The Neumann gap of a polyomino of 23 squares

· A B C · ·
D E F G H ·
I J K L M ·
N O P Q R S
T U V · · ·
W · · · · ·

With ∂ψ/∂n = 0 on the boundary of these 23 unit squares, the continuum −∇² has λ₁ = 0. Bound λ₂. How good are the upper bounds from its area and moments?

Bounds are rounded outwards (lower ones down, upper ones up). Widths and ratios come from the printed bounds.

Let m be the mean of ψ on a square. Over adjacent pairs, Σ(m − m′)² ≤ ∫|∇ψ|², and the variance within the squares is at most ∫|∇ψ|²/π². Adding the variances between and within them gives 1/λ₂ ≤ 1/a + 1/π², where a is the gap of the squares' graph Laplacian.

Dropping AE, CG, DI, EJ, GL, HM, NO, OP, PQ, QR, TU and UV leaves a tree. Join every pair of squares by its path. By Cauchy–Schwarz, 23/a is at most the largest total length of the paths through one link.

link | smaller side | sizes | each side's summed distances to it | total length
FK | ABCDEFGH | 8, 15 | 11, 35 | 8×15 + 15×11 + 8×35 = 565
JK | IJNOTUW | 7, 16 | 13, 34 | 7×16 + 16×13 + 7×34 = 558
KL | LMQRS | 5, 18 | 7, 42 | 5×18 + 18×7 + 5×42 = 426
IJ | INTW | 4, 19 | 6, 53 | 4×19 + 19×6 + 4×53 = 402
IN | NTW | 3, 20 | 3, 72 | 3×20 + 20×3 + 3×72 = 336
LM | MRS | 3, 20 | 3, 61 | 3×20 + 20×3 + 3×61 = 303
BF | ABC | 3, 20 | 2, 56 | 3×20 + 20×2 + 3×56 = 268
NT | TW | 2, 21 | 1, 92 | 2×21 + 21×1 + 2×92 = 247
MR | RS | 2, 21 | 1, 81 | 2×21 + 21×1 + 2×81 = 225
JO | OU | 2, 21 | 1, 60 | 2×21 + 21×1 + 2×60 = 183
EF | DE | 2, 21 | 1, 58 | 2×21 + 21×1 + 2×58 = 179
FG | GH | 2, 21 | 1, 58 | 2×21 + 21×1 + 2×58 = 179
KP | PV | 2, 21 | 1, 51 | 2×21 + 21×1 + 2×51 = 165
TW | W | 1, 22 | 0, 113 | 22 + 113 = 135
RS | S | 1, 22 | 0, 102 | 22 + 102 = 124
OU | U | 1, 22 | 0, 81 | 22 + 81 = 103
DE | D | 1, 22 | 0, 79 | 22 + 79 = 101
GH | H | 1, 22 | 0, 79 | 22 + 79 = 101
AB | A | 1, 22 | 0, 77 | 22 + 77 = 99
BC | C | 1, 22 | 0, 77 | 22 + 77 = 99
PV | V | 1, 22 | 0, 72 | 22 + 72 = 94
LQ | Q | 1, 22 | 0, 66 | 22 + 66 = 88

So a ≥ 23/565 and λ₂ ≥ 0.0405. The full Laplacian has the diagonal (2, 3, 2, 2, 4, 4, 4, 2, 3, 4, 4, 4, 3, 3, 4, 4, 3, 3, 1, 3, 3, 2, 1). With 0.257 taken off it, the pivots are 1.74, 2.17, 1.28, 1.74, 2.39, 2.34, 2.01, 1.25, 1.94, 2.04, 1.72, 1.04, −1.85, 3.28, 4.67, 4.33, 2.82, 2.24, 0.296, 2.17, 1.73, 0.882, 8.3×10⁻⁵. Only M's is negative, so a > 0.257 and λ₂ ≥ 0.250. From above, try a bilinear ψ with these corner values:

  ·  −3  −5  −8  −9   ·   ·
  4   0  −3  −8 −11 −13   ·
  6   4   0  −6 −11 −13   ·
 11   9   4  −3 −10 −16 −19
 16  14   9   2 −10 −17 −19
 22  19  11   8   ·   ·   ·
 24  24   ·   ·   ·   ·   ·

Summed from A to W, ∫|∇ψ|² = (76 + 106 + 34 + 112 + 148 + 220 + 106 + 24 + 174 + 244 + 328 + 244 + 118 + 174 + 300 + 444 + 604 + 256 + 40 + 220 + 336 + 262 + 96)/6 = 2333/3, ∫ψ² = (310 + 1348 + 2932 + 496 + 76 + 760 + 2968 + 5196 + 2112 + 772 + 220 + 2146 + 5680 + 5712 + 3066 + 546 + 1288 + 6448 + 11362 + 11452 + 6486 + 2152 + 17868)/36 = 22849/9 and ∫ψ = 1/4. Without its mean, ψ gives λ₂ ≤ 0.307. On triangles of diameter h, Crouzeix–Raviart elements with Liu's correction, and conforming linear ones, give these lower and upper bounds:

h | edges | lower | upper | width/upper | time
1 | 150 | 0.268 | 0.305 | 12% | 7 ms
1/2 | 576 | 0.279 | 0.293 | 4.8% | 20 ms
1/4 | 2256 | 0.2828 | 0.2878 | 1.7% | 40 ms
1/8 | 8928 | 0.2843 | 0.2862 | 0.66% | 0.3 s (also bounding λ₃ to λ₆)

From the picture's lower left corner, the centroid is (111/46, 153/46), the variances of x and y are 14281/6348 and 12481/6348, and their covariance is 199/529. So 3x + 2y, less its mean, gives λ₂ ≤ 0.399, which is 1.4 times the table's 0.2862. The disc of equal area (Szegő–Weinberger) gives 1.8412²π/23 ≤ 0.464, or 1.6 times.